XY network of six spins with a uniform cavity mode

With Pauli matrices X, Y, Z, and no cut-off on the quanta, whose energy is the unit,
H = h + a†a + gV(a + a†), g = 0.3,
h = X₁ + X₂ + X₃ + X₄ + X₅ + X₆ + 0.5(X₁X₂ + Y₁Y₂ + X₁X₆ + Y₁Y₆ + X₂X₃ + Y₂Y₃ + X₃X₄ + Y₃Y₄ + X₃X₅ + Y₃Y₅ + X₃X₆ + Y₃Y₆ + X₄X₅ + Y₄Y₅),
V = Z₁ + Z₂ + Z₃ + Z₄ + Z₅ + Z₆.
Enclose the lowest energy E.

Bounds are rounded outwards (lower ones down, upper ones up). Gaps come from the printed numbers.

h has the lowest level −5.185. With |A|² = A†A, dropping |a + gV|² leaves h − 0.09V² ≥ −5.718, where
V² = 6 + 2(Z₁Z₂ + Z₁Z₃ + Z₁Z₄ + Z₁Z₅ + Z₁Z₆ + Z₂Z₃ + Z₂Z₄ + Z₂Z₅ + Z₂Z₆ + Z₃Z₄ + Z₃Z₅ + Z₃Z₆ + Z₄Z₅ + Z₄Z₆ + Z₅Z₆).
The bound ignores the commutators
C = [h, V] = −2i(Y₁ + Y₂ + Y₃ + Y₄ + Y₅ + Y₆),
D = [V, C] = −4(X₁ + X₂ + X₃ + X₄ + X₅ + X₆),
C†C = 24 + 8(Y₁Y₂ + Y₁Y₃ + Y₁Y₄ + Y₁Y₅ + Y₁Y₆ + Y₂Y₃ + Y₂Y₄ + Y₂Y₅ + Y₂Y₆ + Y₃Y₄ + Y₃Y₅ + Y₃Y₆ + Y₄Y₅ + Y₄Y₆ + Y₅Y₆).

Eigenstates have ⟨[H, Va]⟩ = ⟨(C − V)a − gV²⟩ = 0. Adding cg times this and its adjoint turns the square into |a + g(1 − c)V − gcC|², and leaves h − g²[(1 + c²)V² − c(1 − c)D + c²C†C]. Its lowest level, a lower bound on E for any c, is at least −5.622 at c = 0.1, −5.595 at 0.15, −5.584 at 0.2, −5.588 at 0.25 and −5.608 at 0.3 (near the best of eleven values tried, 20 ms in all). For c = 0.2 the operator is
h − 0.0936V² + 0.0144D − 0.0036C†C = −0.648 + 0.9424(X₁ + X₂ + X₃ + X₄ + X₅ + X₆) + 0.5(X₁X₂ + X₁X₆ + X₂X₃ + X₃X₄ + X₃X₅ + X₃X₆ + X₄X₅) + 0.4712(Y₁Y₂ + Y₁Y₆ + Y₂Y₃ + Y₃Y₄ + Y₃Y₅ + Y₃Y₆ + Y₄Y₅) − 0.1872(Z₁Z₂ + Z₁Z₃ + Z₁Z₄ + Z₁Z₅ + Z₁Z₆ + Z₂Z₃ + Z₂Z₄ + Z₂Z₅ + Z₂Z₆ + Z₃Z₄ + Z₃Z₅ + Z₃Z₆ + Z₄Z₅ + Z₄Z₆ + Z₅Z₆) − 0.0288(Y₁Y₃ + Y₁Y₄ + Y₁Y₅ + Y₂Y₄ + Y₂Y₅ + Y₂Y₆ + Y₄Y₆ + Y₅Y₆).

The adiabatic bound works with the coordinate q = (a + a†)/2 instead. The zero-point energy of an oscillator of frequency κ gives a†a ≥ (1 − κ²)q² − (1 − κ)/2, and what is left can be minimized at each q. The lowest level of h + 0.6qV is concave in q, so it lies above its chords, and its slope is at most 3.6 in size. At q = 0, ±0.4, …, ±2.4 it is at least −5.185, −5.409, −5.888, −6.564, −7.437, −8.568, −9.838. With κ = 0.3 the worst piece is −4.93 − 1.1975q + 0.91q² − 0.35, at q ≈ 0.658, so E ≥ −5.674. A finer and wider grid gives −5.656 at κ = 0.35, and a coherent state at q = 0.6 gives E ≤ −5.260.

Ritz gives −5.344 with 1 quantum, −5.407 with 2, −5.4393 with 4 and −5.443211 with 8. From below, E ≥ x if every 64×64 pivot Fₙ = h + n − x − (n + 1)g²VFₙ₊₁⁻¹V is positive, where a completed square shows Fₙ ≥ n/2 for large n. With that and Ritz at 24 quanta, E is in [−5.4432399, −5.4432398] (0.1 s). Relative to the shift from h's level (≈ 0.258) the gaps are 106% (square), 55% (commutator) and 82% (adiabatic).

uncertified means | h | V² | D | C†C
lowest level at c = 0 | −4.99 | 8.11 | 13.90 | 9.40
at c = 0.2 | −4.93 | 8.73 | 13.59 | 9.52
Ritz state, with ⟨a†a⟩ ≈ 0.35 | −4.85 | 7.93 | 13.08 | 13.56

As g varies, with the lower bounds on the left:
g | square | commutator (c) | adiabatic (κ) | E | coherent state
0.075 | −5.198 | −5.193 (0.2) | −5.221 (0.94) | [−5.191, −5.190] | −5.184
0.15 | −5.268 | −5.231 (0.25) | −5.298 (0.82) | [−5.207, −5.206] | −5.184
0.225 | −5.436 | −5.353 (0.25) | −5.427 (0.6) | [−5.283, −5.282] | −5.191
0.3 | −5.718 | −5.584 (0.2) | −5.656 (0.35) | [−5.444, −5.443] | −5.260
0.45 | −8.281 | −8.231 (0.05) | −8.635 (0.05) | [−8.159, −8.158] | −8.142
0.6 | −13.600 | −13.566 (0.03) | −14.011 (0) | [−13.518, −13.517] | −13.509